Lower bounds from spin-reflection positivity for a complete bipartite graph of 2 and 4 sites in the Hubbard model

The six sites have one orbital each, and the eight bonds are 2–3, 1–3, 1–4, 1–5, 1–6, 2–4, 2–5 and 2–6. The Hamiltonian is H = −t Σ hᵢⱼ + U Σ nᵢ↑nᵢ↓, where hᵢⱼ = Σσ (c†ᵢσ cⱼσ + h.c.) hops along a bond. Here t = 1 and U = 8, so energies are in units of t.

E(M) is the lowest energy of this finite lattice model with six electrons and Sᶻ = M, that is, with total spin at least M. We certify these energies and the spin gap.

Bounds are rounded outwards (lower ones down, upper ones up), unless marked ≈. Differences and percentages come from the printed numbers.

Sites 3, 4, 5 and 6 form one sublattice, against two in the other, and we start from half the difference, M = 1. Exchange particles and holes for the down spins, with a sign on one sublattice. A state becomes a 15×15 matrix W, indexed by the occupations a of four up electrons and b of four down holes. H acts as L(W) = TW + WT + D∘W, where T is the spinless hopping, ∘ multiplies entries, and D(a, b) = 32 − 8a·b. The cross term is minus a Gram matrix.

Replacing a Hermitian W by |W| can't raise that term and changes no other, so some lowest state has W₀ ⪰ 0 (Lieb). If W ≻ 0 and L(W) ⪰ eW, then E(1) tr(W₀W) = tr(W₀L(W)) ≥ e tr(W₀W). This matrix form of Barta's bound needs only 15×15 factorizations for 225 amplitudes. The one-electron levels are ±2.828 and 0 (four times). W = 1 has L(W) = 2T, so the lowest four give e ≈ 2×(−2.828) = −5.656. The best determinant found gives −1.85455 and a converged Lanczos vector −2.14762. Errors below are measured from the latter, as shares of the correlation energy between the two, 0.29307.

The matrix exp(−βT) is a projected spin-density-wave state, and multiplying its entries by exp(−gD), a Gutzwiller factor, keeps it positive. With tr W² = 1 and δ = 10⁻⁷ added to the diagonal, the largest e and the Rayleigh quotient bracket E(1) (a dash is below −100):

β | g = 0 | g = 0.05 | g = 0.1 | g = 0.2 | g = 0.3
0.1 | [−3.8, −1.32] | [−4.4, −0.9] | [−4.8, −0.6] | [−5.3, −0.3] | [−5.5, −0.1]
0.2 | [−2.91, −1.88] | [−3.4, −1.59] | [−4.1, −1.22] | [−4.9, −0.6] | [−5.3, −0.2]
0.3 | [−8.3, −1.86] | [−2.79, −1.90] | [−3.5, −1.58] | [−4.7, −0.8] | [−5.2, −0.4]
0.5 | [−35, −1.15] | [−6.2, −1.91] | [−2.84, −1.93] | [−4.4, −1.21] | [−5.1, −0.6]
1 | [–, 0.3] | [−14, −1.28] | [−4.4, −1.92] | [−4.2, −1.55] | [−5.2, −0.8]
2 | [–, 0.9] | [−16, −0.9] | [−6.4, −1.81] | [−4.3, −1.63] | [−5.2, −0.9]

The best lower bound here, at β = 0.3 and g = 0.05, errs by 219%, and the best upper bound, at β = 0.5 and g = 0.1, by 74%. Lanczos vectors grown from W = 1 needn't be positive, so δ is tuned for their lower bounds.

steps | least eigenvalue of W | δ | E(1) ≥ | error | E(1) ≤ | error
4 | 0.1 | 0.03 | −2.67 | 178% | −1.985 | 55%

After 8 Lanczos steps, W's eigenvalues begin 0.817, 0.247, 0.247, 0.247 and 0.169. With δ = 10⁻⁷ it proves −2.14763 ≤ E(1) ≤ −2.14762, in <0.01 s. Other sectors go the same way.

M | size of W | free electrons | E(M) ≥ | E(M) ≤ | E(M) − E(M − 1)
0 | 20 | −5.656 | −2.1477 | −2.1476 | –
1 | 15 | −5.656 | −2.1477 | −2.1476 | [−0.0001, 0.0001]
2 | 6 | −5.656 | −1.5972 | −1.5971 | [0.5504, 0.5506]
3 | 1 | 0.000 | 0.0000 | 0.0000 | [1.5971, 1.5972]

So E(1) belongs to a triplet, no state lies more than 0.0001 below it, and the lowest state of higher spin is 0.5504 to 0.5506 above it, against 0.000 for free electrons.